Ground-state bootstrap of a tetrahedron of double wells

On the whole of ℝ⁴, with ħ = 1, H = ½(p_x² + p_y² + p_z² + p_w²) + V and
  V = −0.5(x² + y² + z² + w²) + 0.5(x⁴ + y⁴ + z⁴ + w⁴) + (xw + xz + yw) + 0.5[(x − y)⁴ + (y − z)⁴ + (z − w)⁴] − 0.1x².
Bound the ground energy E₀ on both sides.

Bounds, including derived ones, are rounded outwards (lower ones down, upper ones up). Widths, growth factors and percentages come from the printed numbers, and keep two significant digits.

Expanded, V = x⁴ − 2x³y + 3x²y² − 2xy³ + 1.5y⁴ − 2y³z + 3y²z² − 2yz³ + 1.5z⁴ − 2z³w + 3z²w² − 2zw³ + w⁴ − 0.6x² + xz + xw − 0.5y² + yw − 0.5z² − 0.5w². The ground state is invariant under (x, y, z, w) → (−x, −y, −z, −w). The partial derivatives of V are
  V_x = 4x³ − 6x²y + 6xy² − 2y³ − 1.2x + z + w
  V_y = −2x³ + 6x²y − 6xy² + 6y³ − 6y²z + 6yz² − 2z³ − y + w
  V_z = −2y³ + 6y²z − 6yz² + 6z³ − 6z²w + 6zw² − 2w³ + x − z
  V_w = −2z³ + 6z²w − 6zw² + 4w³ + x + y − w
Stationarity, ⟨[H, O]⟩ = 0, gives
  O = xp_x: ⟨p_x²⟩ = 4⟨x⁴⟩ − 6⟨x³y⟩ + 6⟨x²y²⟩ − 2⟨xy³⟩ − 1.2⟨x²⟩ + ⟨xz⟩ + ⟨xw⟩
  O = yp_y: ⟨p_y²⟩ = −2⟨x³y⟩ + 6⟨x²y²⟩ − 6⟨xy³⟩ + 6⟨y⁴⟩ − 6⟨y³z⟩ + 6⟨y²z²⟩ − 2⟨yz³⟩ − ⟨y²⟩ + ⟨yw⟩
  O = zp_z: ⟨p_z²⟩ = −2⟨y³z⟩ + 6⟨y²z²⟩ − 6⟨yz³⟩ + 6⟨z⁴⟩ − 6⟨z³w⟩ + 6⟨z²w²⟩ − 2⟨zw³⟩ + ⟨xz⟩ − ⟨z²⟩
  O = wp_w: ⟨p_w²⟩ = −2⟨z³w⟩ + 6⟨z²w²⟩ − 6⟨zw³⟩ + 4⟨w⁴⟩ + ⟨xw⟩ + ⟨yw⟩ − ⟨w²⟩
  O = xp_y − yp_x: −2⟨x⁴⟩ + 2⟨x³y⟩ − 6⟨xy²z⟩ + 6⟨xyz²⟩ − 2⟨xz³⟩ + 2⟨y⁴⟩ + 0.2⟨xy⟩ + ⟨xw⟩ − ⟨yz⟩ − ⟨yw⟩ = 0
  O = xp_z − zp_x: −4⟨x³z⟩ + 6⟨x²yz⟩ − 2⟨xy³⟩ − 6⟨xyz²⟩ + 6⟨xz³⟩ − 6⟨xz²w⟩ + 6⟨xzw²⟩ − 2⟨xw³⟩ + 2⟨y³z⟩ + ⟨x²⟩ + 0.2⟨xz⟩ − ⟨z²⟩ − ⟨zw⟩ = 0
So E₀ = ⟨ε⟩, with ε = 3x⁴ − 6x³y + 9x²y² − 6xy³ + 4.5y⁴ − 6y³z + 9y²z² − 6yz³ + 4.5z⁴ − 6z³w + 9z²w² − 6zw³ + 3w⁴ − 1.2x² + 2xz + 2xw − y² + 2yw − z² − w².

Every state has ⟨O†O⟩ ≥ 0, and the ground state also has ⟨O†[H, O]⟩ ≥ 0, as O cannot lower its energy. For O = ∂_x + W, with a polynomial W, these are ⟨P⟩ ≥ 0 and ⟨N⟩ ≥ 0, where
  P = xV_x + W² − W_x, N = ½V_xx − 2WV_x + 0.5|∇W|², and likewise in the other variables.

From below:
  O = ∂_x + 1.3x − 0.6y + 0.3z + 0.5w: P₁ = 4x⁴ − 6x³y + 6x²y² − 2xy³ + 0.49x² − 1.56xy + 1.78xz + 2.3xw + 0.36y² − 0.36yz − 0.6yw + 0.09z² + 0.3zw + 0.25w² − 1.3
  O = ∂_y − 0.6x + 1.9y − 0.3z + 0.3w: P₂ = −2x³y + 6x²y² − 6xy³ + 6y⁴ − 6y³z + 6y²z² − 2yz³ + 0.36x² − 2.28xy + 0.36xz − 0.36xw + 2.61y² − 1.14yz + 2.14yw + 0.09z² − 0.18zw + 0.09w² − 1.9
  O = ∂_z + 0.3x − 0.3y + 1.9z − 0.6w: P₃ = −2y³z + 6y²z² − 6yz³ + 6z⁴ − 6z³w + 6z²w² − 2zw³ + 0.09x² − 0.18xy + 2.14xz − 0.36xw + 0.09y² − 1.14yz + 0.36yw + 2.61z² − 2.28zw + 0.36w² − 1.9
  O = ∂_w + 0.5x + 0.3y − 0.6z + 1.3w: P₄ = −2z³w + 6z²w² − 6zw³ + 4w⁴ + 0.25x² + 0.3xy − 0.6xz + 2.3xw + 0.09y² − 0.36yz + 1.78yw + 0.36z² − 1.56zw + 0.69w² − 1.3
  ε − 0.5P₁ − 0.5P₂ − 0.5P₃ − 0.5P₄ = x⁴ − 2x³y + 3x²y² − 2xy³ + 1.5y⁴ − 2y³z + 3y²z² − 2yz³ + 1.5z⁴ − 2z³w + 3z²w² − 2zw³ + w⁴ − 1.795x² + 1.86xy + 0.16xz + 0.06xw − 2.575y² + 1.5yz + 0.16yw − 2.575z² + 1.86zw − 1.695w² + 3.2
This is 1.1 plus a sum of squares, whose exact Gram matrix has size 11.
Hence E₀ ≥ 1.1.

From above:
  O = ∂_x + 2.7x − 0.3y + 0.1z + 0.2w: N₅ = −21.6x⁴ + 34.8x³y − 0.8x³z − 1.6x³w − 36x²y² + 1.2x²yz + 2.4x²yw + 14.4xy³ − 1.2xy²z − 2.4xy²w − 1.2y⁴ + 0.4y³z + 0.8y³w + 12.48x² − 6.72xy − 5.16xz − 4.92xw + 3y² + 0.6yz + 0.6yw − 0.2z² − 0.6zw − 0.4w² + 3.115
  O = ∂_y − 0.3x + 3.3y − 0.2z + 0.1w: N₆ = −1.2x⁴ + 16.8x³y − 0.8x³z + 0.4x³w − 43.2x²y² + 2.4x²yz − 1.2x²yw + 43.2xy³ − 6xy²z + 1.2xy²w + 3.6xyz² − 1.2xz³ − 39.6y⁴ + 42y³z − 1.2y³w − 42y²z² + 1.2y²zw + 15.6yz³ − 1.2yz²w − 0.8z⁴ + 0.4z³w + 3x² − 6.6xy + 0.6xw + 15.6y² − 6.4yz − 6.4yw + 3z² + 0.4zw − 0.2w² + 5.015
  O = ∂_z + 0.1x − 0.2y + 3.3z − 0.3w: N₇ = 0.4xy³ − 1.2xy²z + 1.2xyz² − 1.2xz³ + 1.2xz²w − 1.2xzw² + 0.4xw³ − 0.8y⁴ + 15.6y³z − 1.2y³w − 42y²z² + 3.6y²zw + 42yz³ − 6yz²w + 2.4yzw² − 0.8yw³ − 39.6z⁴ + 43.2z³w − 43.2z²w² + 16.8zw³ − 1.2w⁴ − 0.2x² + 0.4xy − 6.4xz + 0.6xw + 3y² − 6.4yz + 15.6z² − 6.6zw + 3w² + 5.015
  O = ∂_w + 0.2x + 0.1y − 0.3z + 2.7w: N₈ = 0.8xz³ − 2.4xz²w + 2.4xzw² − 1.6xw³ + 0.4yz³ − 1.2yz²w + 1.2yzw² − 0.8yw³ − 1.2z⁴ + 14.4z³w − 36z²w² + 34.8zw³ − 21.6w⁴ − 0.4x² − 0.6xy + 0.6xz − 5xw − 0.2y² + 0.6yz − 5.2yw + 3z² − 6.6zw + 11.4w² + 3.215
  −ε − 0.17N₅ − 0.15N₆ − 0.15N₇ − 0.18N₈ = 0.852x⁴ − 2.436x³y + 0.256x³z + 0.212x³w + 3.6x²y² − 0.564x²yz − 0.228x²yw − 2.988xy³ + 1.284xy²z + 0.228xy²w − 0.72xyz² + 0.216xz³ + 0.252xz²w − 0.252xzw² + 0.228xw³ + 1.764y⁴ − 2.708y³z + 0.224y³w + 3.6y²z² − 0.72y²zw − 2.712yz³ + 1.296yz²w − 0.576yzw² + 0.264yw³ + 1.776z⁴ − 3.132z³w + 3.96z²w² − 2.784zw³ + 1.068w⁴ − 1.2696x² + 2.1804xy − 0.2708xz − 0.4436xw − 2.264y² + 1.71yz − 0.206yw − 2.296z² + 2.22zw − 1.404w² − 2.61275
This is −4 plus a sum of squares, whose exact Gram matrix has size 11.
Hence E₀ ≤ 4.

Give weight 1 to x, y, z and w and weight 2 to each momentum. Both conditions, for all O up to a total weight, and stationarity, for products of two such O, form a semidefinite program in the moments. Its least and greatest ⟨H⟩ bound E₀, and its duals are checked exactly. The width between the bounds is relative to the zero-point energy, E₀ − min V ≈ 4.22.

constraints | free moments | lower | upper | width | seconds
⟨V⟩ with position moments only | 45 | −1.7569 | none | — | 0.04
weight 2, without ⟨O†[H, O]⟩ ≥ 0 | 39 | 1.30 | none | — | 0.05
weight 2 (19 operators) | 39 | 1.30 | 3.63 | 0.55 | 0.08
weight 3 (55 operators) | 143 | 2.442 | 2.68 | 0.056 | 2

Trial states give E₀ ≤ 2.88 (Hartree product) and E₀ ≤ 2.459 (20 oscillator states a variable). The bootstrap's upper bound passes the first at weight 3.

With constraints left out at weight 3, each bound's distance from the opposite end of the best interval, [2.442, 2.459], grows by the factor in brackets:

restriction | lower | upper
momenta appear in no product | 2.423 (×2.1) | 3.46 (×4.3)
⟨O†O⟩ only without momenta | 0.19 (×130) | 3.49 (×4.4)
no O of weight 3 acts on y | 2.15 (×18) | 2.96 (×2.2)
no O of weight 3 acts on z | 2.15 (×18) | 2.96 (×2.2)

The same constraints bound other means. The further columns are uncertified.

mean of | certified at weight 3 | a loose optimum at weight 2, without ⟨O†[H, O]⟩ ≥ 0 | Hartree product state
x² | [0.35, 0.50] | 0.7979 | 0.28
y² | [0.260, 0.301] | 0.38 | 0.21
z² | [0.259, 0.297] | 0.38 | 0.21
w² | [0.34, 0.48] | 0.76 | 0.28
xy | [0.090, 0.168] | 0.29 | 0 within 10⁻⁴
zw | [0.086, 0.158] | 0.27 | 0 within 10⁻⁴
yw | [−0.112, −0.032] | −0.24 | 0 within 10⁻⁴
x⁴ | [0.37, 0.57] | 0.7627 | 0.22
p_x² | [0.82, 0.99] | 0.64 | 0.90

The loose optimum has ⟨x⁴⟩/⟨x²⟩² = 1.20, while the true ratio is in [1.4, 4.7]. A Gaussian with variances 0.27, 0.21, 0.21 and 0.27 gives E₀ ≤ 2.917, above the best upper bound by 11% of the zero-point energy. The harmonic approximation min V + ½Σω, with min V ≈ −1.757 and ω ≈ 1.47, 2.30, 2.93, 3.77, gives 3.478, which is provably too high.